The best shape of cluster for the spinless t–V model on the stacked honeycomb lattice at n = 1/2

Spinless fermions move on an infinite three-dimensional lattice with sites A and B in each cell. Each cell's bonds, with the far end's cell offset in brackets, are of two types:
  α: A–B, B–A(1,0,0), B–A(0,1,0)
  β (between layers): A–A(0,0,1), B–B(0,0,1)
Each site has five bonds.

  H = Σ_bonds [−t T_ij + V q_i q_j],

with T_ij = c†_i c_j + h.c. and q_i = n_i − ½. Here t = 1 and V = −0.5. There are n = 1/2 fermions per site, or 1 per cell, and e is the ground-state energy per site.

Which of these clusters of five sites gives the highest lower bound on e? Sites are named by position, so B100 is site B of cell (1,0,0).
  (a) A000 B000 A001 A002 A003
  (b) A000 B000 B001 A011 A012
  (c) A010 B010 B011 B100 A110
  (d) A000 B000 B001 B002 A011
  (e) A000 B000 B001 B002 A010
  (f) A000 B000 A001 A002 B002
  (g) B000 A001 B001 B002 A011
  (h) A000 B000 A001 B001 A010
  (i) A000 B000 A001 B001 A002

Bounds are rounded outwards (lower ones down, upper ones up), and a tiny safety margin can shift even round values. Gaps come from the printed numbers.

Averaging a ground state over the lattice's symmetries keeps its energy and gives equivalent terms equal means. All sites are equivalent. So if a cluster operator h has the same total coefficient, for each type of term, as one cell of H, then 2e = ⟨h⟩, which is at least the lowest level λ of h over all sectors of particle number. Particle–hole symmetry makes a chemical potential unnecessary. A cluster's means refer to the lowest state of h, or to a mixture if there are several. A cell has three α bonds and two β bonds, so with the sites numbered as listed, equal weights are:
cluster | bonds | shape | weight of a bond (α, β) | of a site
(a) | α 12, β 13 34 45 | path | 3, 2/3 | 2/5
(b) | α 12 34, β 23 45 | path | 3/2, 1 | 2/5
(c) | α 12 25 45, β 23 | tree | 1, 2 | 2/5
(d) | α 12 35, β 23 34 | tree | 3/2, 1 | 2/5
(e) | α 12 25, β 23 34 | tree | 3/2, 1 | 2/5
(f) | α 12 45, β 13 34 | path | 3/2, 1 | 2/5
(g) | α 23 35, β 13 34 | star | 3/2, 1 | 2/5
(h) | α 12 25 34, β 13 24 | 4-ring, one dangling site | 1, 1 | 2/5
(i) | α 12 34, β 13 24 35 | 4-ring, one dangling site | 3/2, 2/3 | 2/5

Upper bounds come from trial states. Uncorrelated sites, filled at random, have energy 0. A Hartree–Fock state with about equal densities on all sites gives e ≤ −0.8710. Separate rods holding 23/30 of the bonds, in matrix-product states of bond dimension 50, give e ≤ −0.7498. A gap is the distance from a lower bound to −0.8710, relative to the energy 0.8710 gained over the uncorrelated sites.

N lists the particle numbers in one optimal mixture, with uncertified probabilities.
cluster | equal weights | optimized weights | gap | N | seconds
(a) | −1.7846 | −1.6414 | 88% | 1 (0.01), 2 (0.49), 3 (0.49), 4 (0.01) | <0.1
(b) | −1.5938 | −1.5656 | 80% | 2 (0.50), 3 (0.50) | <0.1
(c) | −1.5349 | −1.3608 | 56% | 1 (0.18), 2 (0.32), 3 (0.32), 4 (0.18) | <0.1
(d) | −1.5633 | −1.5006 | 72% | 1 (0.04), 2 (0.46), 3 (0.46), 4 (0.04) | <0.1
(e) | −1.4978 | −1.3576 | 56% | 1 (0.06), 2 (0.44), 3 (0.44), 4 (0.06) | <0.1
(f) | −1.6180 | −1.6180 | 86% | 2 (0.50), 3 (0.50) | <0.1
(g) | −1.2114 | −1.2114 | 39% | 1 (0.50), 4 (0.50) | <0.1
(h) | −1.3004 | −1.2457 | 43% | 2 (0.50), 3 (0.50) | <0.1
(i) | −1.4226 | −1.3159 | 51% | 2 (0.50), 3 (0.50) | <0.1

Cluster (g) is best either way. More bonds do not settle it: (h) has 5, against 4 in (g). Reweighting helps (c) most, by 0.1741.

The weights of (a) round to
  h = −3 T_12 − 2 T_13 − 1.5 q_1 q_2 − q_1 q_3.
With 0, 1, 2, … fermions the lowest levels are about −0.63, −3.283, −3.283, −3.283, −3.283, −0.63. The proved minimum gives e ≥ −3.2828/2 = −1.6414.

The weights of (h) round to
  h = −1.23 T_12 − 0.87 T_25 − 0.9 T_34 − 0.83 T_13 − 1.17 T_24 − 0.01 q_1 q_2 − 1.22 q_2 q_5 − 0.27 q_3 q_4 − 0.16 q_1 q_3 − 0.84 q_2 q_4.
The levels are about −0.63, −2.32, −2.491, −2.491, −2.32, −0.63. The proved minimum gives e ≥ −2.4913/2 ≥ −1.2457.

For (g) the weights round to
  h = −3(T_23 + T_35)/2 − 2(T_13 + T_34)/2 − 1.5(q_2 q_3 + q_3 q_5)/2 − (q_1 q_3 + q_3 q_4)/2.
The levels are about −0.63, −2.423, −2.390, −2.390, −2.423, −0.63. The proved minimum gives e ≥ −2.4228/2 = −1.2114.

The gap 0.3404 of (g) splits among the terms of H by the difference of their uncertified means:
term | coefficient per site | mean in the bound | in the best trial state | part of the gap
T_ij on α bonds | −1.5 | 0.5682 | 0.3832 | 0.2775
T_ij on β bonds | −1 | 0.4019 | 0.3381 | 0.0638
q_i q_j on α bonds | −0.75 | −0.0538 | −0.0367 | −0.0128
q_i q_j on β bonds | −0.5 | −0.0048 | −0.0286 | 0.0119

Two shapes can share H, each adding its own λ. Pairing (g) with (a), (b), (c), (d), (e), (f), (h) or (i) gains nothing at this precision.

Result: −1.2114 ≤ e ≤ −0.8710, a gap of 39%. The lower bound comes from cluster (g), as worked above.

With V set to zero, the optimized bounds become (a) −1.8028, (b) −1.7153, (c) −1.4578, (d) −1.6584, (e) −1.4578, (f) −1.7808, (g) −1.2748, (h) −1.3334 and (i) −1.5001, so the lead is unchanged.